Rydberg blockade on a triangulated polyhedron with 16 vertices, at detuning Δ = 0

Among 16 atoms, the blockaded pairs are the path 1–2–…–16, 1–3, 1–4, 1–5, 2–5, 2–6, 3–6, 3–9, 4–7, 4–8, 4–9, 5–7, 6–9, 6–10, 7–10, 7–11, 8–11, 8–13, 8–15, 9–13, 10–12, 10–13, 11–15, 11–16, 12–14, 12–16, 13–15, 14–16. No such pair may be doubly excited. In units of half the Rabi frequency, H = −Σ σˣᵢ − Δk on the allowed configurations, where k counts excited atoms and Δ = 0. Bound the lowest energy E₀.

Bounds, including those on Hψ/ψ, ⟨k⟩ and the cliques' levels, are rounded outwards (lower ones down, upper ones up). Widths come from the printed bounds.

Keeping the blockade only inside the cliques {1,4,5}, {2,3,6}, {7,10,11}, {8,9,13}, {12}, {14,15,16} enlarges the space, which can only lower the energy. Each clique is then a superatom whose drive grows as √size, with lowest level −√3 > −1.733 and −√1 = −1, so E₀ ≥ −5×1.733 − 1 = −9.665.

Off-diagonal elements are ≤ 0, so E₀ ≥ min Hψ/ψ for any ψ > 0 (Barta). The N(k) configurations with k excitations leave at most F(k) atoms free to be excited. Take ψ = 0.56ᵏ. Then Hψ/ψ (last column) is lowest for an excited set that leaves the most free:
k | N | such a set | its free atoms | F | −k/0.56 − 0.56F ≥
0 | 1 | {} | {1…16} | 16 | −8.96
1 | 16 | {1} | {6…16} | 11 | −7.95
2 | 78 | {3,5} | {8,10…16} | 8 | −8.06
3 | 128 | {1,7,9} | {12,14,15,16} | 4 | −7.6
4 | 58 | {3,5,8,10} | {14,16} | 2 | −8.27
5 | 4 | {1,7,9,12,15} | {} | 0 | −8.93
So this ψ gives E₀ ≥ −8.96. From above, ψ = 0.45ᵏ weights the rows by N×0.2025ᵏ ≈ 1, 3.24, 3.20, 1.06, 0.0975, 0.00136. The unrounded weights give ⟨k⟩ ≥ 1.537, so E₀ ≤ −(2/0.45)⟨k⟩ ≤ −6.83.

Now let ψ be any function of k. Barta gives E₀ ≥ −7.98 if every ratio r(k) = ψ(k+1)/ψ(k) has F(k)r(k) ≤ 7.98 − k/r(k−1). Rounding each down:
  r(0) = 7.98/16 → 0.498
  r(1) = (7.98 − 1/0.498)/11 → 0.542
  r(2) = (7.98 − 2/0.542)/8 → 0.536
  r(3) = (7.98 − 3/0.536)/4 → 0.595
  r(4) = (7.98 − 4/0.595)/2 → 0.628
and finally 7.98 − 5/0.628 ≈ 0.018 ≥ 0. This is a tridiagonal eigenproblem with squared off-diagonals (k+1)F(k) = 16, 22, 24, 16, 10. Rayleigh's upper bound replaces F(k) by its mean (k+1)N(k+1)/N(k), giving 16, 2²×78/16 ≈ 19.5, 3²×128/78 ≈ 14.8, 4²×58/128 ≈ 7.25, 5²×4/58 ≈ 1.72.

Or each excited atom brings its own factor:
atoms | neighbours | factor | true occupation ≈
1, 2, 14, 16 | 1: {2,3,4,5} | 0.46 | 0.13
3, 5, 12, 15 | 3: {1,2,4,6,9} | 0.62 | 0.11
4, 6, 11, 13 | 4: {1,3,5,7,8,9} | 0.46 | 0.07
7, 8, 9, 10 | 7: {4,5,6,8,10,11} | 0.62 | 0.11
Of the 285 configurations, none is worse than the first of these three:
  {4,6,11,13} excited, none free: −4/0.46 ≥ −8.696
  {2,4,11,13} excited, none free: −4/0.46 ≥ −8.696
  {2,4,11,14} excited, none free: −4/0.46 ≥ −8.696
So E₀ ≥ −8.696, against −8.96 with one factor.

Barta's and Rayleigh's bounds, each optimized separately, with parameters counted after symmetry and widths relative to the 6.913 that driving provably gains:
  ψ(k), from the two tridiagonal eigenvalues (5 parameters): [−7.9754, −6.8634], 16%
  a factor per excited atom (4 parameters): [−8.6410, −6.8581], 26%
  × a function of k (8 parameters): [−7.8277, −6.8793], 14%
  × a factor per free atom (12 parameters): [−7.0873, −6.9093], 2.6%
  × second-neighbour pair factors (21 parameters): [−6.9791, −6.9119], 0.97%
  eigenvector (all 285 configurations): [−6.9131, −6.9130]

Elsewhere ψ(k) gives [−3.24, −3.09] at Δ = −4, [−13.89, −11.62] at Δ = 2 and [−100.50, −100.08] at Δ = 20. For large Δ the ends approach −5Δ − 10/Δ and −5Δ − 1.72/Δ.